Sturm sequences for a biaxial spin 7 in a field

A spin 7 has H = D(Sᶻ)² + bSᶻ + g[(S⁺)² + (S⁻)²]/2, in the sector of odd Sᶻ. Enclose the two lowest levels E₀ and E₁ for
  (a) D = 1, b = −6, g = 1
  (b) D = 2, b = −1, g = 1
  (c) D = 3, b = 2, g = 3
  (d) D = −1, b = −1, g = 1

Bounds are rounded outwards (lower ones down, upper ones up), and square roots are rounded up. Percentages come from the rounded numbers as printed, and are rounded up.

(a) In the states with Sᶻ = 2k − 7, for k = 0 to 7, H is tridiagonal, and the squared element from k to k + 1 is cₖ = g²(k + 1)(2k + 1)(7 − k)(13 − 2k). The diagonal is d = (91, 55, 27, 7, −5, −9, −5, 7), and c = (91, 396, 675, 784, 675, 396, 91). With √c ≤ (9.6, 19.9, 26, 28, 26, 19.9, 9.6), Gershgorin gives E₀ ≥ −59. Gaussian elimination writes H − E as a sum of squares, weighted by the pivots q₀ = d₀ − E and qₖ₊₁ = dₖ₊₁ − E − cₖ/qₖ. By Sylvester's law of inertia, as many are negative as there are levels below E. They are exact fractions, shown rounded:
E | pivots (rounded) | levels below E
−47 | 138.00, 101.34, 70.09, 44.37, 24.33, 10.26, 3.39, 27.17 | 0
−46 | 137.00, 100.34, 69.05, 43.22, 22.86, 7.48, −11.97, 60.60 | 1
−22 | 113.00, 76.19, 43.80, 13.59, −40.69, 29.59, 3.62, 3.84 | 1
−21 | 112.00, 75.19, 42.73, 12.20, −48.24, 25.99, 0.76, −90.97 | 2
So −47 < E₀ < −46 and −22 < E₁ < −21. E₁ − E₀ is 25 to within 4.0%.

(b) The diagonal is d = (105, 55, 21, 3, 1, 15, 45, 91), and c = (91, 396, 675, 784, 675, 396, 91). With √c ≤ (9.6, 19.9, 26, 28, 26, 19.9, 9.6), Gershgorin gives E₀ ≥ −53.
E | pivots (rounded) | levels below E
−39 | 144.00, 93.37, 55.76, 29.89, 13.77, 5.00, 4.73, 110.75 | 0
−38 | 143.00, 92.36, 54.71, 28.66, 11.65, −4.95, 162.96, 128.44 | 1
−8 | 113.00, 62.19, 22.63, −18.82, 50.65, 9.67, 12.06, 91.46 | 1
−7 | 112.00, 61.19, 21.53, −21.35, 44.71, 6.90, −5.36, 114.98 | 2
So −39 < E₀ < −38 and −8 < E₁ < −7. E₁ − E₀ is 31 to within 3.3%.

(c) The diagonal is d = (133, 65, 21, 1, 5, 33, 85, 161), and c = (819, 3564, 6075, 7056, 6075, 3564, 819). With √c ≤ (28.7, 59.7, 78, 84, 78, 59.7, 28.7), Gershgorin gives E₀ ≥ −161.
E | pivots (rounded) | levels below E
−127 | 260.00, 188.85, 129.13, 80.95, 44.84, 24.52, 66.62, 275.71 | 0
−126 | 259.00, 187.84, 128.03, 79.55, 42.30, 15.38, −20.70, 326.56 | 1
−49 | 182.00, 109.50, 37.45, −112.21, 116.88, 30.03, 15.30, 156.47 | 1
−48 | 181.00, 108.48, 36.14, −119.08, 112.26, 26.88, 0.43, −1716.64 | 2
So −127 < E₀ < −126 and −49 < E₁ < −48. E₁ − E₀ is 78 to within 1.3%.

(d) The diagonal is d = (−42, −20, −6, 0, −2, −12, −30, −56), and c = (91, 396, 675, 784, 675, 396, 91). With √c ≤ (9.6, 19.9, 26, 28, 26, 19.9, 9.6), Gershgorin gives E₀ ≥ −65.6.
E | pivots (rounded) | levels below E
−60.9 | 18.90, 36.09, 43.93, 45.53, 41.68, 32.71, 18.79, 0.06 | 0
−60.8 | 18.80, 35.96, 43.79, 45.38, 41.53, 32.54, 18.63, −0.08 | 1
−51.9 | 9.90, 22.71, 28.46, 28.18, 22.08, 9.33, −20.53, 0.33 | 1
−51.8 | 9.80, 22.51, 28.21, 27.87, 21.67, 8.65, −23.95, −0.40 | 2
So −60.9 < E₀ < −60.8 and −51.9 < E₁ < −51.8. E₁ − E₀ is 9 to within 1.2%.